Two coupled potential curves

(a) A particle on the line with two internal states has H = −d²/dx² + [[V₁, C], [C, V₂]] (ħ²/2m = 1), with V₁ = 4x² + 2x, V₂ = 4x² − 2x and C = x. Enclose its lowest energy E₀.
(b) As in (a), with C = 2x.

Bounds are rounded outwards (lower ones down, upper ones up). Gaps and percentages come from the rounded numbers as printed.

(a) Each channel obeys −d²/dx² ≥ W′ − W² with a W of its own. So with Uᵢ = Vᵢ + Wᵢ′ − Wᵢ², H ≥ E if U₁ > E and (U₁ − E)(U₂ − E) ≥ C² everywhere.

Take W₁ = W₂ = x, and E = 1/3. Then
  U₁ − E = 3x² + 2x + 2/3 = 3(x + 1/3)² + 1/3
  U₂ − E = 3x² − 2x + 2/3
  (U₁ − E)(U₂ − E) − C² = 9x⁴ − x² + 4/9 = 9(x² − 1/18)² + 5/12
so E₀ ≥ 1/3 > 0.333.

Take W₁ = 3x/2 + 1/2 and W₂ = 3x/2 − 1/2, and E = 1. Then
  U₁ − E = 7x²/4 + x/2 + 1/4 = (1/4)(x + 1)² + 3x²/2
  U₂ − E = 7x²/4 − x/2 + 1/4
  (U₁ − E)(U₂ − E) − C² = 49x⁴/16 − 3x²/8 + 1/16 = (9/16)(x² − 1/3)² + 5x⁴/2
so E₀ ≥ 1.

Upper bound. Put exp(−a(x − bᵢ)²/2) in channel i, with overlap exp(−a(b₁ − b₂)²/4). For a = 2, b₁ = 1/4 and b₂ = 1/4, the channels' energies are 1 + 1 + 3/4 = 11/4 and 1 + 1 − 1/4 = 7/4, and their coupling is 1/4. So E₀ ≤ 9/4 − √((1/2)² + 1/16) = 9/4 − √5/4 < 1.691.

So 1.000 ≤ E₀ ≤ 1.691, a gap of 35% of the height above the lower adiabatic curve's minimum (2.00). Numerically (uncertified) E₀ ≈ 1.6875. On the same scale the lower bounds 0.333 and 1.000 miss it by 68% and 34%, and the upper by 0.18%.

(b) Take W₁ = W₂ = x, and E = 0. Then
  U₁ − E = 3x² + 2x + 1 = (x + 1)² + 2x²
  U₂ − E = 3x² − 2x + 1
  (U₁ − E)(U₂ − E) − C² = 9x⁴ − 2x² + 1 = (x² − 1)² + 8x⁴
so E₀ ≥ 0.

Take W₁ = 3x/2 + 1/2 and W₂ = 3x/2 − 1/2, and E = 1/2. Then
  U₁ − E = 7x²/4 + x/2 + 3/4 = (7/4)(x + 1/7)² + 5/7
  U₂ − E = 7x²/4 − x/2 + 3/4
  (U₁ − E)(U₂ − E) − C² = 49x⁴/16 − 13x²/8 + 9/16 = (49/16)(x² − 13/49)² + 17/49
so E₀ ≥ 1/2 = 0.5.

For a = 2, b₁ = 1/3 and b₂ = 1/3, the channels' energies are 1 + 1 + 10/9 = 28/9 and 1 + 1 − 2/9 = 16/9, and their coupling is 2/3. So E₀ ≤ 22/9 − √((2/3)² + 4/9) = 22/9 − 2√2/3 < 1.5017.

So 0.5000 ≤ E₀ ≤ 1.5017, a gap of 50% of the height above the lower adiabatic curve's minimum (2.00). Numerically (uncertified) E₀ ≈ 1.50000. On the same scale the lower bounds 0.0000 and 0.5000 miss it by 75% and 50%, and the upper by 0.085%.